Is there a bond in the 4dσ state of BeHe⁵⁺?

An electron in ℝ³ has H = −½Δ − 4/r_A − 2/r_B in atomic units, with A and B fixed R apart. In ξ = (r_A+r_B)/R and η = (r_B−r_A)/R, the level that becomes 4d in the united atom, 4dσ, has axial angular momentum m = 0, one node in ξ and 2 nodes in η. With its energy E(R), does W = E + 8/R have a well, or dip under its limit at infinite R?

Bounds are rounded outwards (lower ones down, upper ones up), with distances after "good to" rounded up. The percentage and the limit on t come from the printed numbers, and are rounded down.

2sσ, 3pσ and 4dσ never cross, so at large R they end at −2 (n = 2 on A), −8/9 (n = 3 on A) and −1/2 (n = 2 on B) (in a tie B's state is lower, as it feels the larger neighbour), 4dσ with parabolic numbers n₁ = 1, n₂ = 0. There W ≈ −1/2 + 4/R + 6/R² − 6/R³ (uncertified), which repels at long range through the charges 4 and 1 of the fragments.

With E = −2p²/R², 2r_Ar_B(H−E) is the sum of X = −∂(ξ²−1)∂ + p²(ξ²−1) − 6Rξ on ξ > 1 and Y = −∂(1−η²)∂ + p²(1−η²) − 2Rη on |η| < 1. X's second eigenvalue α and Y's third β grow with p and cancel at the level, so 4dσ lies above a trial energy exactly when α + β > 0 there. On Laguerre and Legendre series, X and Y are diagonal plus a sum of squares. Dropping the squares beyond a cut gives exact floors under α and β, and zeroing the coefficients beyond it gives ceilings. At R = 80, cuts at N Laguerre and L Legendre terms give:
N | L | W ≥ | W ≤ | above −1/2?
3 | 14 | −1.3285 | −0.4400 | undecided
3 | 16 | −0.9580 | −0.4465 | undecided
3 | 18 | −0.7189 | −0.4484 | undecided
3 | 20 | −0.4824 | −0.4489 | yes
3 | 23 | −0.4500 | −0.4490 | yes
3 | 26 | −0.4492 | −0.4490 | yes

By the virial theorem the product RE falls as R grows, with slope −⟨−½Δ⟩. So a floor under E at R keeps W ≥ −1/2 inwards as far as (RE + 8)/(−1/2). From R = 80:
E(80) ≥ −0.55, so RW ≥ 80×(−0.55) + 8 = −36, good to 72.
E(72) ≥ −0.555, so RW ≥ 72×(−0.555) + 8 = −31.96, good to 64.
E(64) ≥ −0.562, so RW ≥ 64×(−0.562) + 8 = −27.968, good to 56.
E(56) ≥ −0.57, so RW ≥ 56×(−0.57) + 8 = −23.92, good to 47.9.
E(47.9) ≥ −0.581, so RW ≥ 47.9×(−0.581) + 8 = −19.8299, good to 39.7.
E(39.7) ≥ −0.598, so RW ≥ 39.7×(−0.598) + 8 = −15.7406, good to 31.5.
E(31.5) ≥ −0.622, so RW ≥ 31.5×(−0.622) + 8 = −11.593, good to 23.2.
E(23.2) ≥ −0.662, so RW ≥ 23.2×(−0.662) + 8 = −7.3584, good to 14.8.
E(14.8) ≥ −0.746, so RW ≥ 14.8×(−0.746) + 8 = −3.0408, good to 6.1.
E(6.1) ≥ −1.04, so RW ≥ 6.1×(−1.04) + 8 = 1.656, which isn't negative.
These 10 steps (90 ms) prove W ≥ −1/2 for all R ≤ 80. They exclude neither a well above −1/2 nor one beyond 80. The 4/R alone would allow steps of 4/(1/2) ≈ 8; the first is 8, and the shortest but the last 8.

At R = 80, E ≤ −0.54907 lies at least 0.049 under −1/2, which is at least 49% of the repulsion 8/80. Multiplying both charges by t and dividing R by t multiplies E by t² and the repulsion by t³, so 4dσ would dip under its limit for t < 0.49.